Relaxation rate of a birth–death process with pairwise autocatalysis

A count n = 0, 1, 2, … rises by one at rate b(n) = 4 + 0.2n(n − 1) (inflow + pairwise autocatalysis) and falls by one at rate d(n) = 0.5n(n + 1) (recombination with an excess partner). Bound the generator's gap Δ, with no cut-off on n.

Bounds are rounded outwards (lower ones down, upper ones up), and the constant B in Hardy's inequality is rounded up. Percentages come from the printed bounds.

For any observable f, the differences f(n+1) − f(n) decay under a tridiagonal matrix whose row n is −d(n), a(n) = b(n) + d(n+1), −b(n+1). Constants drop out, so its lowest level is Δ. A positive trial vector with successive ratios v(n) gives Chen's Barta-type bound Δ ≥ inf κ(n), κ = a(n) − d(n)/v(n−1) − b(n+1)v(n).
With v = 1, κ = 0.6n + 1, and runs 1, 1.6, 2.2, 2.8, 3.4, 4, …. Its least value is at n = 0, so Δ ≥ 1.

From π(n+1)/π(n) = b(n)/d(n+1), the equilibrium π runs 0.0566, 0.2266, 0.3021, 0.2215, 0.1152, 0.0491, 0.0187, 0.0067, 0.0023, …, with median 2. Hardy's inequality gives Δ ≥ 1/(4B), where B is the largest product of a tail's probability and the resistance Σ1/(πb) between it and the median. From the unrounded π, the largest on each side are 0.05664 × 5.517 for n ≤ 0 and 0.1932 × 1.621 for n ≥ 4. So Δ ≥ 1/(4 × 0.314) ≥ 0.796.

To force κ ≥ x, take p(n) = b(n+1)v(n) from the pivots p(n) = a(n) − x − b(n)d(n)/p(n−1):
n | b | d | a | p at x = 2.29, rounded down | at 2.31, up
0 | 4 | 0 | 5 | 2.71 | 2.69
1 | 4 | 1 | 7 | 3.23 | 3.21
2 | 4.4 | 3 | 10.4 | 4.02 | 3.98
3 | 5.2 | 6 | 15.2 | 5.14 | 5.06
4 | 6.4 | 10 | 21.4 | 6.65 | 6.45
5 | 8 | 15 | 29 | 8.66 | 8.09
6 | 10 | 21 | 38 | 11.4 | 9.74
7 | 12.4 | 28 | 48.4 | 15.6 | 10.5
8 | 15.2 | 36 | 60.2 | – | 5.78
9 | 18.4 | 45 | 73.4 | – | −72.1
As p(7) ≥ b(8), continue with v = 1. Then κ(8 + j) − 2.29 ≥ 0.6j + 3.51 ≥ 0, so Δ ≥ 2.29. The pivot −72.1 shows that a finite block has a level at or below 2.31, so Δ ≤ 2.31.

The same two tests, with x optimized:
pivots kept | tail v | Δ ≥ | Δ ≤ | width over the best upper bound | seconds
2 | 1 | 1.46 | 3.77 | 100.4% | 0.02
4 | 1 | 2.06 | 2.72 | 29% | 0.02
6 | 1 | 2.261 | 2.392 | 5.7% | 0.02
9 | 1 | 2.2988 | 2.3068 | 0.35% | 0.02
11 | 1 | 2.30037 | 2.30145 | 0.047% | 0.02
13 | 1 | 2.30055 | 2.30070 | 0.0065% | 0.02
15 | 1 | 2.30057 | 2.30060 | 0.0013% | 0.02

So 2.30057 ≤ Δ ≤ 2.30060, a width of 0.0013% of the upper bound. Hardy reaches 35% of that bound, and v = 1 reaches 43%. The test function n has ⟨b⟩/Var n ≈ 5.07/2.04, about 1.08 times that bound (uncertified).